Three different atoms in a one-dimensional trap

Atoms A, B and C of masses 1, 4 and 2 move on a continuous line, each in a harmonic trap with ħ = ω = 1. Pairs repel by gδ(x − x′), with g(AB) = 0.5, g(AC) = 1 and g(BC) = 1. E is the lowest level of even parity of the internal motion, without the centre of mass's ½.

Bounds are rounded outwards (lower ones down, upper ones up). Gaps come from the printed numbers.

In mass-scaled coordinates this is a plane oscillator, where a pair of reduced mass μ makes a δ line of strength γ = g√μ: 0.5√(4/5) = 0.44721 for AB, 1√(2/3) = 0.81650 for AC and 1√(4/3) = 1.1547 for BC. Each ordering fills a wedge of angle φ, with cos²φ = (4/5) × (2/3)/1² = 8/15 (43.089°) for BAC, cos²φ = (4/5) × (4/3)/4² = 1/15 (75.037°) for ABC and cos²φ = (2/3) × (4/3)/2² = 2/9 (61.874°) for ACB. Free levels are 1, 3, 3, 3, 5, 5, 5, 5, …, and hard cores on all three pairs give 1 + 180°/75.037° in ABC, so 1 ≤ E ≤ 3.399.

In the free state with (0, 0) quanta along and across AB, √π V = 0.44721 + 0.81650 + 1.1547 ≈ 2.418, so first order estimates 1 + 2.418/√π = 2.364.

Weinstein weakens each line by letting it act on only n Hermite modes. With G their free resolvent, each negative eigenvalue of 1/γ + G(ε) is a level lifted above ε. Take ε = 1.86 and the mode exp(−x²/2), which leaves 1.36 for the motion across. On one line G = Γ(−0.43)/2Γ(0.07) = −0.1319. Between lines √π G = Σⱼ C(2j, j) 4⁻ʲ cos²ʲφ/(2j + 1 − ε):
AB and AC: −1/0.86 + (4/15)/1.14 + (8/75)/3.14 + (32/675)/5.14 + (224/10125)/7.14 + …, so the whole series gives G = −0.4968
AB and BC: −1/0.86 + (1/30)/1.14 + (1/600)/3.14 + (1/10800)/5.14 + 5.40×10⁻⁶/7.14 + …, so G = −0.6392
AC and BC: −1/0.86 + (1/9)/1.14 + (1/54)/3.14 + (5/1458)/5.14 + 0.000667/7.14 + …, so G = −0.5973.
On AB, AC and BC, 1/γ + G = [[2.2361 − 0.1319, −0.4968, −0.6392], [−0.4968, 1.2247 − 0.1319, −0.5973], [−0.6392, −0.5973, 0.8660 − 0.1319]], with eigenvalues −0.019, 1.54 and 2.41. Of one free level under 1.86, none can stay, so E ≥ 1.86. At 1.91, [[2.153, −0.454, −0.602], [−0.454, 1.142, −0.559], [−0.602, −0.559, 0.783]] lifts zero of one, too few.

Rayleigh–Ritz with polynomials in each wedge's polar coordinates gives upper bounds. Gaps are relative to the shift from 1, about 0.942.
n | trial functions | lower | upper | gap | time
1 | 7 | 1.867 | 1.947 | 8.5% | 0.12 s
2 | 19 | 1.931 | 1.943 | 1.3% | 0.12 s
4 | 61 | 1.9398 | 1.9423 | 0.27% | 0.16 s
8 | 127 | 1.94161 | 1.94230 | 0.073% | 0.21 s
16 | 271 | 1.94208 | 1.94230 | 0.023% | 0.46 s
32 | 433 | 1.942223 | 1.942294 | 0.0075% | 1.2 s
So 1.942223 ≤ E ≤ 1.942294. Eight modes give 1.740 without AB (whose trial ⟨V⟩ is 0.165), 1.638 without AC (whose trial ⟨V⟩ is 0.208) and 1.520 without BC (whose trial ⟨V⟩ is 0.262).

The same methods enclose the other low levels of this symmetry.
level | free | bounds (lower at n = 8) | all cores hard
second | 3 | [3.213816, 3.213830] | 1 + 180°/61.874° ≈ 3.909 in ACB
third | 3 | [3.552703, 3.552706] | 1 + 180°/43.089° ≈ 5.177 in BAC
fourth | 3 | [3.7959, 3.7973] | 3 + 180°/75.037° ≈ 5.399 in ABC
fifth | 5 | [5.153831, 5.153835] | 1 + 360°/75.037° ≈ 5.798 in ABC
sixth | 5 | [5.211206, 5.211237] | 3 + 180°/61.874° ≈ 5.909 in ACB

Scaling all couplings:
g(AB), g(AC), g(BC) | lower at n = 16 | upper
0.05, 0.1, 0.1 | 1.1309397 | 1.1309408
0.25, 0.5, 0.5 | 1.560358 | 1.560420
1, 2, 2 | 2.41121 | 2.41162
5, 10, 10 | 3.17355 | 3.17370